A few dressed operators in place of all of T1 and T2: 9 electrons in 8 orbitals of the radical [CH2]OC(=C)C

The radical C₄H₇O (SMILES [CH2]OC(=C)C, with its heavy atoms numbered from the left). Bond lengths in Å: C3–C4 1.34; C1–H6, C1–H7 1.07. We keep 9 electrons in 8 localized ROHF/6-31G* orbitals of the doublet, and freeze the other 30. Filled in the mean field: 1 = σ(C1–H6), 2 = σ(C1–H7), 3 = p(O), 4 = π(C3–C4). Half filled: 5 = p(C1). Empty: 6 = π*(C3–C4), 7 = σ*(C1–H7), 8 = σ*(C1–H6).

H = Σ h_pq E_pq + ½ Σ (pq|rs)(E_pq E_rs − δ_qr E_ps), where E_pq = a_p†a_q + b_p†b_q, and a and b annihilate up and down electrons. Our bounds are for this finite model, defined by these rounded integrals, with h_pq = h_qp, (pq|rs) = (qp|rs) = (rs|pq) and all others zero. Repulsion integrals under 12 were replaced by their mean field. All energies are in millihartree.
h11 = −3639, h22 = −3562, h33 = −3321, h44 = −2261, h55 = −3211, h66 = −2051, h77 = −2637, h88 = −2695, h12 = −132, h17 = 3, h18 = −374, h27 = −417, h28 = 2, h34 = −78, h35 = −152, h36 = 121, h45 = 100, h46 = −161, h56 = −141, h78 = −16
(11|11) = 712, (11|22) = 396, (11|33) = 293, (11|44) = 196, (11|55) = 471, (11|66) = 203, (11|77) = 406, (11|88) = 652, (22|22) = 711, (22|33) = 299, (22|44) = 157, (22|55) = 468, (22|66) = 172, (22|77) = 651, (22|88) = 405, (33|33) = 687, (33|44) = 261, (33|55) = 376, (33|66) = 320, (33|77) = 300, (33|88) = 299, (44|44) = 460, (44|55) = 198, (44|66) = 455, (44|77) = 161, (44|88) = 192, (55|55) = 521, (55|66) = 217, (55|77) = 456, (55|88) = 458, (66|66) = 491, (66|77) = 175, (66|88) = 201, (77|77) = 650, (77|88) = 412, (88|88) = 651
(12|12) = 12, (15|15) = 44, (17|17) = 20, (18|18) = 156, (25|25) = 43, (27|27) = 156, (28|28) = 19, (35|35) = 55, (36|36) = 34, (46|46) = 128, (57|57) = 26, (58|58) = 27, (78|78) = 21
(11|12) = 12, (11|17) = −17, (11|27) = 95, (11|28) = 31, (11|35) = 60, (11|45) = −14, (11|56) = 31, (22|17) = 32, (22|18) = 93, (22|28) = −14, (22|35) = 60, (22|36) = −19, (22|45) = −19, (22|46) = 13, (22|56) = 35, (33|17) = −15, (33|18) = 51, (33|27) = 50, (33|28) = −15, (33|35) = −94, (33|36) = −99, (33|45) = −14, (33|46) = 59, (33|56) = 37, (33|78) = −27, (44|27) = 20, (44|35) = −25, (44|36) = 32, (44|45) = 12, (44|56) = −31, (55|12) = 17, (55|18) = 100, (55|27) = 102, (55|35) = 56, (55|36) = −26, (55|45) = −20, (55|46) = 18, (55|56) = 39, (55|78) = −12, (66|27) = 22, (66|35) = −38, (66|36) = 25, (66|46) = 33, (66|56) = −28, (77|17) = 24, (77|18) = 98, (77|28) = −13, (77|35) = 57, (77|36) = −19, (77|45) = −18, (77|46) = 13, (77|56) = 34, (88|17) = −15, (88|27) = 99, (88|28) = 24, (88|35) = 55, (88|36) = −13, (88|45) = −14, (88|56) = 31
(12|18) = 12, (12|27) = 14, (15|25) = 24, (15|57) = 16, (15|58) = 29, (17|78) = 16, (18|27) = 38, (18|35) = 19, (18|56) = 12, (18|78) = −13, (25|57) = 29, (25|58) = 16, (27|35) = 19, (27|78) = −13, (28|78) = 15, (34|46) = 22, (35|36) = 22, (35|46) = −14, (36|56) = −15, (45|46) = −18

Can we bound the energy E of the lowest doublet to within 0.4 with a few well-chosen sums of cubic operators? The variational 2-RDM (two-electron reduced density matrix) lower bound, or bootstrap, is a semidefinite program. Its unknowns are the one- and two-body moments (expectation values), and it minimizes ⟨H⟩ under conditions that the true state meets. The moments that it finds, the minimizer, need not be those of any state. They can be taken real, and averaged over spin rotations and the changes of orbitals' signs that leave H unchanged. For an open shell, averaging over rotations makes the program smaller but the bound weaker. We start with the sum rules ⟨N⟩ = 9, ⟨E_pq N⟩ = 9⟨E_pq⟩ and ⟨S²⟩ = ¾, and with ⟨O†O⟩ ≥ 0 for every O that removes two electrons (the P condition), adds two (Q) or moves one (G). The three-index conditions T1 and T2 are large, so we impose them only on a few chosen operators, such as eigenvectors of their matrices at the current minimizer. Each can give a separate inequality, or a row of a small matrix, which covers their combinations too. At each step we try further conditions, shortlist them by their results, and from that list keep the cheapest that meets the target, or else the cheapest that gains at least three quarters as much as the best.

For orbital 1, say, α1 = a1†a1, β1 = b1†b1, α1′ = 1 − α1, n1 = E11, m1 = 2 − n1, q1 = n1 − 1, S1 is its spin, and z1, s1 and d1 project on zero, single and double occupation. A configuration lists the number of electrons in each orbital. The upper bound comes from a trial state, here the lowest doublet eigenvector, at −16997.183. Its main configurations, with their weights rounded down, are 22221000 94.7%, 22201200 2.8%, 20221020 0.68%, 02221002 0.66%, 21221010 0.20%, 12221001 0.19%. Numbers are computed in floating point unless they are called proved. Proved bounds are rounded outwards. Unproved energies and gains can be off by 1 in their last digit, as we round them so that they add up. Working uses the printed numbers, an expectation value given without working uses the unrounded moments, and a 0 may be a small number rounded.

Step 1. P, Q and G give −17005.606, which leaves a gap of 8.423. We show a few of the moments, rounded, in units of 10⁻⁴. We mostly pick ones that differ a lot from the trial state's, or that a test below depends on.
moment | meaning | trial state | minimizer
d7 | σ*(C1–H7) doubly occupied | 73 | 104
m2n6 | holes in σ(C1–H7) times electrons in π*(C3–C4) | 11 | 283
n6n7 | electrons in π*(C3–C4) times electrons in σ*(C1–H7) | 11 | 309
S4·S5 | spin correlation of π(C3–C4) and p(C1) | −1 | 81
E72² | a pair from σ(C1–H7) to σ*(C1–H7) | −1681 | −1859
E81² | a pair from σ(C1–H6) to σ*(C1–H6) | −1662 | −1846
E52E75 | electrons from σ(C1–H7) to p(C1) and from p(C1) to σ*(C1–H7) | −586 | −849
Against the trial state, the minimizer changes the terms of H that move no electrons by +8.64. Among the others, it saves most on moving a pair from σ(C1–H6) to σ*(C1–H6) (−2.87), then a pair from σ(C1–H7) to σ*(C1–H7) (−2.77), then an electron from σ(C1–H6) to σ*(C1–H6) (−1.85).

Erdahl's T1 condition is ⟨O†O + OO†⟩ ≥ 0 for any sum O of products of three annihilators. The three-body terms cancel. T2 is like T1, but for products of a creator followed by two annihilators.
We count one eigenvector for each spin multiplet, and mark the quartets with a star. T1's lowest eigenvalues are −86, −69, −66, −56, −49*, −49, −46, −37*, −36, −35, −32, −31, −29, −28. T2's lowest eigenvalues are −161, −146, −112, −91, −86, −85, −78, −76, −75*, −74*, −74, −70, −67, −65. The lowest eigenvector of T2 begins 0.45 b6†b6b4 + 0.45 a6†a6b4 + 0.42 a4†b4a4 + 0.23 a4†b6a6 + 0.22 b8†b7b4. These terms carry 68% of its weight, and on their own give ⟨O†O + OO†⟩ = 1437, so the small terms are what makes it negative.

To find the numbered tests, we scan thousands of simple three-index inequalities at the minimizer, and pick a few that it breaks, favouring short ones with a large estimated gain.

(1) This tests the amplitude for moving an electron from σ(C1–H7) to σ*(C1–H7) with the T2 operators u = b7†a2a7 and v = b5†a5a7, writing (u,v) for ⟨u†v + vu†⟩.
(u,u) = ⟨α2α7β7′ + α2′α7′β7⟩ = ⟨½ n7 − d7 + ⅔ S2·S7⟩ = ½(212) − 104 + ⅔(−2) ≈ 0.7
(v,v) = ⟨α5β5′α7 + α5′β5α7′⟩ = ⟨½ s5 + ⅔ S5·S7⟩ = ½(9938) + ⅔(−11) ≈ 4962
(u,v) = ⟨−a5†b7†b5a2⟩ = ⟨−⅙ E72 − ⅙ E72q5 − ⅓ E52E75⟩ = −⅙(−44) − ⅙(−11) − ⅓(−849) ≈ 292
For O = 20u − v, (O,O) = 400(0.7) + 4962 − 40(292) = −6438, which is impossible. The trial state gives 3131. Mixing in 6438/9569 ≈ 67% of the trial state would repair it, so alone it can close at most that much of the gap.

T2′ extends T2 by letting each of its two squares add its own single annihilators, on any of the same orbitals, to O. Three sets in braces give the orbitals for each of O's three factors. Eigenvectors halfway to the trial state are taken at the mean of its moments and the minimizer's.
A condition's cost is its number of Lagrange multipliers: one for an equation or inequality, and r(r + 1)/2 for each spin block with r rows, which makes 6304 for P, Q and G. Its gain is the rise in the bound when we add it and solve again.
To search for good orbitals for a type of condition, we estimate the gains of many choices, solve with up to three of the most promising, and list the best. Other candidates may just take the orbitals of a numbered test. In all we solve with 12 conditions, and list 11.
condition | cost | gain
lowest T1 eigenvector | 1 | 0.146
(1) alone | 1 | 0.363
12 lowest T1 eigenvectors as separate inequalities | 12 | 1.351
12 lowest T2 eigenvectors as separate inequalities | 12 | 2.109
24 lowest T1 eigenvectors as separate inequalities | 24 | 1.450
12 lowest T1 eigenvectors as one matrix | 58 | 1.574
12 lowest T2 eigenvectors as one matrix | 58 | 2.163
12 lowest T2 eigenvectors halfway to the trial state as one matrix | 67 | 3.390
24 lowest T2 eigenvectors as one matrix | 220 | 2.761
T2′ on the commutators [H, a_p] | 300 | 0.000
T2 on {1,2,7,8}†{5}{1,7,8} | 378 | 3.035
We keep the 12 lowest T2 eigenvectors halfway to the trial state as one matrix, and the gap falls to 5.033.

Step 2.
moment | meaning | trial state | minimizer
d7 | σ*(C1–H7) doubly occupied | 73 | 88
d8 | σ*(C1–H6) doubly occupied | 71 | 88
n6n8 | electrons in π*(C3–C4) times electrons in σ*(C1–H6) | 12 | 121
S5·S6 | spin correlation of p(C1) and π*(C3–C4) | 0 | 48
E81² | a pair from σ(C1–H6) to σ*(C1–H6) | −1662 | −1776

T1's lowest eigenvalues are −62, −37, −34, −32, −31, −31, −29, −24, −24, −21*, −20, −19, −19*, −18. T2's lowest eigenvalues are −94, −73, −60, −53, −51, −48, −47, −47, −45, −42, −41*, −40, −39, −39. The lowest eigenvector of T2 begins 0.73 a6†b6a5 − 0.39 a6†a6b5 + 0.34 b6†b6b5 + 0.18 a6†b5a5 − 0.11 a8†a7b6. These terms carry 85% of its weight, and on their own give ⟨O†O + OO†⟩ = −51.

(2) This tests the spins and occupations of σ(C1–H6), p(C1) and σ*(C1–H7) with the T2 operators u = b1†a1a5, v = b7†a5a7 and w = b8†a5a8.
(u,u) = ⟨α1β1′α5 + α1′β1α5′⟩ = ⟨½ m1 − z1 + ⅔ S1·S5⟩ = ½(195) − 83 + ⅔(−15) = 4.5
(v,v) = ⟨α5α7β7′ + α5′α7′β7⟩ = ⟨½ n7 − d7 + ⅔ S5·S7⟩ = ½(200) − 88 + ⅔(−29) ≈ −7.3, which is already impossible
(w,w) = ⟨α5α8β8′ + α5′α8′β8⟩ = ⟨½ n8 − d8 + ⅔ S5·S8⟩ = ½(203) − 88 + ⅔(−31) ≈ −7.2, which is already impossible
(u,v) = ⟨a1†b7†b1a7⟩ = ⟨−⅔ S1·S7⟩ = −⅔(9) = −6
(u,w) = ⟨a1†b8†b1a8⟩ = ⟨−⅔ S1·S8⟩ = −⅔(−8) ≈ 5.3
(v,w) = ⟨−a7†b8†b7a8⟩ = ⟨⅔ S7·S8⟩ = ⅔(6) = 4
For O = u + v − w, (O,O) = 4.5 + (−7.3) + (−7.2) + 2(−6) − 2(5.3) − 2(4) ≈ −41, which is impossible. The trial state gives 23.5. So alone it can close at most 41/64.5 ≈ 64% of the gap.

condition | cost | gain
(2) alone | 1 | 0.228
12 lowest T1 eigenvectors as separate inequalities | 12 | 0.462
12 lowest T2 eigenvectors as separate inequalities | 12 | 0.511
24 lowest T1 eigenvectors as separate inequalities | 24 | 0.525
24 lowest T2 eigenvectors as separate inequalities | 24 | 0.567
12 lowest T1 eigenvectors halfway to the trial state as one matrix | 58 | 0.990
12 lowest T1 eigenvectors as one matrix | 67 | 0.579
12 lowest T2 eigenvectors as one matrix | 67 | 0.614
T1 on {1,5}{5,7}{1,2,8} | 218 | 0.708
12 lowest T2 eigenvectors in one matrix with those kept | 256 | 0.912
We keep the 12 lowest T1 eigenvectors halfway to the trial state as one matrix, and the gap falls to 4.043.

Step 3.
moment | meaning | trial state | minimizer
m1n8 | holes in σ(C1–H6) times electrons in σ*(C1–H6) | 313 | 344
m1q5 | holes in σ(C1–H6) times excess electrons in p(C1) | 2 | 39
m2n6 | holes in σ(C1–H7) times electrons in π*(C3–C4) | 11 | 183
n6n7 | electrons in π*(C3–C4) times electrons in σ*(C1–H7) | 11 | 179
E81² | a pair from σ(C1–H6) to σ*(C1–H6) | −1662 | −1735

T1's lowest eigenvalues are −34, −33, −30, −26, −23*, −22, −21, −20, −19, −18, −18, −17, −16, −15*. T2's lowest eigenvalues are −101, −94, −54, −53, −47, −45, −44, −43, −42, −41, −40, −38, −38, −35. The lowest eigenvector of T2 begins 0.45 a6†a6b4 + 0.45 a4†b4a4 + 0.44 b6†b6b4 + 0.23 a4†b6a6 − 0.20 b8†b7b4. These terms carry 69% of its weight, and on their own give ⟨O†O + OO†⟩ = 1680.

(3) This tests a diagonal element of T1 on σ(C1–H6), p(C1) and σ*(C1–H6), with u = a1a5a8.
(u,u) = ⟨α1α5α8 + α1′α5′α8′⟩ = ⟨¼ m1 + ¼ n8 − ¼ m1q5 − ¼ m1n8 + ¼ q5n8 + ⅓ S1·S5 + ⅓ S1·S8 + ⅓ S5·S8⟩ = ¼(185) + ¼(187) − ¼(39) − ¼(344) + ¼(37) + ⅓(−9) + ⅓(−10) + ⅓(−22) ≈ −7.2, which is impossible. The trial state gives 1.2.

We solve with 11 conditions, and list 10.
condition | cost | gain
lowest T2 eigenvector | 1 | 0.042
(3) alone | 1 | 0.093
12 lowest T1 eigenvectors as separate inequalities | 12 | 0.160
12 lowest T2 eigenvectors as separate inequalities | 12 | 0.183
24 lowest T1 eigenvectors as separate inequalities | 24 | 0.214
12 lowest T1 eigenvectors as one matrix | 67 | 0.274
12 lowest T2 eigenvectors as one matrix | 78 | 0.217
T2 on {5}†{2,7,8}{1,2,7,8} | 141 | 0.248
12 lowest T1 eigenvectors in one matrix with those kept | 237 | 0.457
12 lowest T2 eigenvectors in one matrix with those kept | 277 | 0.387
We keep the 12 lowest T1 eigenvectors in one matrix with those kept, and the gap falls to 3.586.

Step 4.
moment | meaning | trial state | minimizer
m1n8 | holes in σ(C1–H6) times electrons in σ*(C1–H6) | 313 | 335
m1q5 | holes in σ(C1–H6) times excess electrons in p(C1) | 2 | 41
m2n6 | holes in σ(C1–H7) times electrons in π*(C3–C4) | 11 | 113
m4n8 | holes in π(C3–C4) times electrons in σ*(C1–H6) | 11 | 103
E81² | a pair from σ(C1–H6) to σ*(C1–H6) | −1662 | −1714
Against the trial state, the minimizer changes the terms of H that move no electrons by +2.18. Among the others, it saves most on moving a pair from σ(C1–H6) to σ*(C1–H6) (−0.81), then a pair from σ(C1–H7) to σ*(C1–H7) (−0.70), then two electrons from σ(C1–H7) and p(O) to p(C1) and σ*(C1–H7) (−0.54).

T1's lowest eigenvalues are −20, −17, −15, −13, −13, −12*, −12, −12, −11, −11, −10, −10, −8.4, −8.0. T2's lowest eigenvalues are −47, −40, −33, −30, −29, −28, −26, −26, −25, −24, −23, −22, −22, −21. The lowest eigenvector of T2 begins 0.44 a6†a6b4 + 0.41 b6†b6b4 + 0.31 a4†b4a4 − 0.26 b5†b6b4 − 0.24 a5†a6b4. These terms carry 58% of its weight, and on their own give ⟨O†O + OO†⟩ = 1171.

(4) This tests the amplitude for moving two electrons from σ(C1–H7) and π*(C3–C4) to p(C1) and σ*(C1–H6) with the T1 operators u = a1a5a8 and v = a1a2a6.
(u,u) = ⟨α1α5α8 + α1′α5′α8′⟩ = ⟨¼ m1 + ¼ n8 − ¼ m1q5 − ¼ m1n8 + ¼ q5n8 + ⅓ S1·S5 + ⅓ S1·S8 + ⅓ S5·S8⟩ = ¼(180) + ¼(179) − ¼(41) − ¼(335) + ¼(40) + ⅓(−11) + ⅓(−10) + ⅓(−13) ≈ −5.6, which is already impossible
(v,v) = ⟨α1α2α6 + α1′α2′α6′⟩ = ⟨½ n6 + ¼ m1m2 − ¼ m1n6 − ¼ m2n6 + ⅓ S1·S2 + ⅓ S1·S6 + ⅓ S2·S6⟩ = ½(640) + ¼(39) − ¼(97) − ¼(113) + ⅓(0) + ⅓(5) + ⅓(4) ≈ 280
(u,v) = ⟨a5†a8†a6a2⟩ = ⟨⅙ E52E86 − ⅙ E82E56⟩ = ⅙(54) − ⅙(−5) ≈ 9.8
For O = 20u − v, (O,O) = 400(−5.6) + 280 − 40(9.8) = −2352, which is impossible. The trial state gives 782. So alone it can close at most 2352/3134 ≈ 75% of the gap.

We solve with 11 conditions, and list 10.
condition | cost | gain
lowest T2 eigenvector | 1 | 0.053
(4) alone | 1 | 0.044
12 lowest T1 eigenvectors as separate inequalities | 12 | 0.160
12 lowest T2 eigenvectors as separate inequalities | 12 | 0.153
12 lowest T1 eigenvectors as one matrix | 67 | 0.249
12 lowest T1 eigenvectors halfway to the trial state as one matrix | 67 | 0.483
12 lowest T2 eigenvectors as one matrix | 78 | 0.230
T1 on {1,7}{1,2,8}{2,7,8} | 181 | 0.455
12 lowest T2 eigenvectors in one matrix with those kept | 277 | 0.351
12 lowest T1 eigenvectors in one matrix with those kept | 538 | 0.404
We keep the 12 lowest T1 eigenvectors halfway to the trial state as one matrix, and the gap falls to 3.103.

Step 5.
moment | meaning | trial state | minimizer
m2n7 | holes in σ(C1–H7) times electrons in σ*(C1–H7) | 319 | 337
m4n7 | holes in π(C3–C4) times electrons in σ*(C1–H7) | 11 | 115
n6n7 | electrons in π*(C3–C4) times electrons in σ*(C1–H7) | 11 | 115
E81² | a pair from σ(C1–H6) to σ*(C1–H6) | −1662 | −1704
E87² | a pair from σ*(C1–H7) to σ*(C1–H6) | 25 | 55

T1's lowest eigenvalues are −21, −17, −15, −14, −14, −12, −11, −10, −10, −9.1, −8.6*, −8.4, −8.2, −7.8. T2's lowest eigenvalues are −40, −36, −30, −29, −27, −25, −24, −24, −23, −22, −21, −21, −21, −20. The lowest eigenvector of T2 begins 0.42 a6†a6b4 + 0.41 b6†b6b4 + 0.41 a4†b4a4 + 0.22 a4†b6a6 + 0.21 a4†a5b4. These terms carry 61% of its weight, and on their own give ⟨O†O + OO†⟩ = 1403.

(5) This tests the amplitude for moving a pair from σ*(C1–H7) to σ*(C1–H6) with the T1 operators u = a2a7b7, v = a2a5b5 and w = a2a8b8.
(u,u) = ⟨α2α7β7 + α2′α7′β7′⟩ = ⟨½ m2 + d7 − ½ m2n7⟩ = ½(176) + 80 − ½(337) = −0.5, which is already impossible
(v,v) = ⟨α2α5β5 + α2′α5′β5′⟩ = ⟨½ + ½ q5 − ½ s5 − ½ m2q5⟩ = 5000 + ½(22) − ½(9969) − ½(22) = 15.5
(w,w) = ⟨α2α8β8 + α2′α8′β8′⟩ = ⟨½ m2 + d8 − ½ m2n8⟩ = ½(176) + 79 − ½(28) = 153
(u,v) = ⟨a7†b7†b5a5⟩ = ⟨½ E75²⟩ = ½(−12) = −6
(u,w) = ⟨a8†b8†b7a7⟩ = ⟨½ E87²⟩ = ½(55) = 27.5
(v,w) = ⟨a8†b8†b5a5⟩ = ⟨½ E85²⟩ = ½(9) = 4.5
For O = 8u + 2v − w, (O,O) = 64(−0.5) + 4(15.5) + 153 + 32(−6) − 16(27.5) − 4(4.5) = −467, which is impossible. The trial state gives 229. So alone it can close at most 467/696 ≈ 67% of the gap.

We solve with 11 conditions, and list 10.
condition | cost | gain
lowest T1 eigenvector | 1 | 0.030
(5) alone | 1 | 0.047
12 lowest T1 eigenvectors as separate inequalities | 12 | 0.122
12 lowest T2 eigenvectors as separate inequalities | 12 | 0.098
24 lowest T2 eigenvectors as separate inequalities | 24 | 0.107
12 lowest T1 eigenvectors as one matrix | 67 | 0.185
12 lowest T2 eigenvectors as one matrix | 78 | 0.140
T1 on {2,8}{1,2,7}{1,7,8} | 181 | 0.273
12 lowest T2 eigenvectors in one matrix with those kept | 277 | 0.284
12 lowest T1 eigenvectors in one matrix with those kept | 961 | 0.509
We keep the 12 lowest T1 eigenvectors in one matrix with those kept, and the gap falls to 2.594.

Step 6.
moment | meaning | trial state | minimizer
m1n8 | holes in σ(C1–H6) times electrons in σ*(C1–H6) | 313 | 333
m4n7 | holes in π(C3–C4) times electrons in σ*(C1–H7) | 11 | 72
n6n7 | electrons in π*(C3–C4) times electrons in σ*(C1–H7) | 11 | 74
S1·S8 | spin correlation of σ(C1–H6) and σ*(C1–H6) | −4 | −7
E81² | a pair from σ(C1–H6) to σ*(C1–H6) | −1662 | −1704

T1's lowest eigenvalues are −12, −11, −8.9, −8.8, −8.1, −6.9, −6.4, −5.6*, −5.6, −5.5, −5.3, −4.6*, −4.2, −4.2. T2's lowest eigenvalues are −20, −18, −18, −17, −16, −15, −15, −14, −14, −13*, −13, −12, −12, −12. The lowest eigenvector of T2 begins 0.39 a8†b8a5 − 0.35 a2†a5b2 + 0.32 a7†b7a5 − 0.28 a1†a5b1 − 0.28 a6†b6a5. These terms carry 53% of its weight, and on their own give ⟨O†O + OO†⟩ = 5.

(6) This tests a diagonal element of T2 on σ(C1–H6), p(C1) and σ*(C1–H6), with u = b5†a1a8.
(u,u) = ⟨α1β5′α8 + α1′β5α8′⟩ = ⟨¼ m1 + ¼ n8 + ¼ m1q5 − ¼ m1n8 − ¼ q5n8 + ⅓ S1·S5 + ⅓ S1·S8 + ⅓ S5·S8⟩ = ¼(177) + ¼(181) + ¼(2) − ¼(333) − ¼(3) + ⅓(−12) + ⅓(−7) + ⅓(−8) = −3, which is impossible. The trial state gives 1.2. So alone it can close at most 3/4.2 ≈ 71% of the gap.

condition | cost | gain
lowest T2 eigenvector | 1 | 0.115
(6) alone | 1 | 0.024
12 lowest T1 eigenvectors as separate inequalities | 12 | 0.098
12 lowest T2 eigenvectors as separate inequalities | 12 | 0.180
12 lowest T1 eigenvectors as one matrix | 58 | 0.131
12 lowest T1 eigenvectors halfway to the trial state as one matrix | 58 | 0.265
12 lowest T2 eigenvectors as one matrix | 67 | 0.195
T1 on {5}{1,2,7}{2,7,8} | 126 | 0.173
12 lowest T2 eigenvectors in one matrix with those kept | 256 | 0.340
12 lowest T1 eigenvectors in one matrix with those kept | 1459 | 0.315
We keep the 12 lowest T1 eigenvectors halfway to the trial state as one matrix, and the gap falls to 2.329.

We stop here, at our limit of six steps.

These six additions cost 1448, and fall short of the target. Leaving out each addition in turn would lose 1.159, 0.000, 0.000, 0.000, 0.670 and 0.265. For comparison, P, Q and G would leave 1.881 with all of T1 at a cost of 15792, or 0.162 with all of T2′ at a cost of 164856.

For the member of the multiplet with Sz = S, which S₊ annihilates, instead of the average over rotations, P, Q and G alone would cost 18200 and leave an energy gap of 2.994.

For the conditions that we kept, the Lagrange multipliers write H as a constant plus terms with nonnegative expectation values (a sum-of-squares certificate, too long to print). Rounding them and the trial state, checking in exact arithmetic and rounding the result outwards proves −16999.512 ≤ E ≤ −16997.183.
Evaluating the certificate in the trial state shows where the remaining gap is, rounded so as to add up: 0.014 in P, 0.181 in Q, 0.872 in G, 0.514 in step 1's addition, 0.603 in step 5's addition and 0.145 in step 6's addition. The other conditions have under 0.001 each.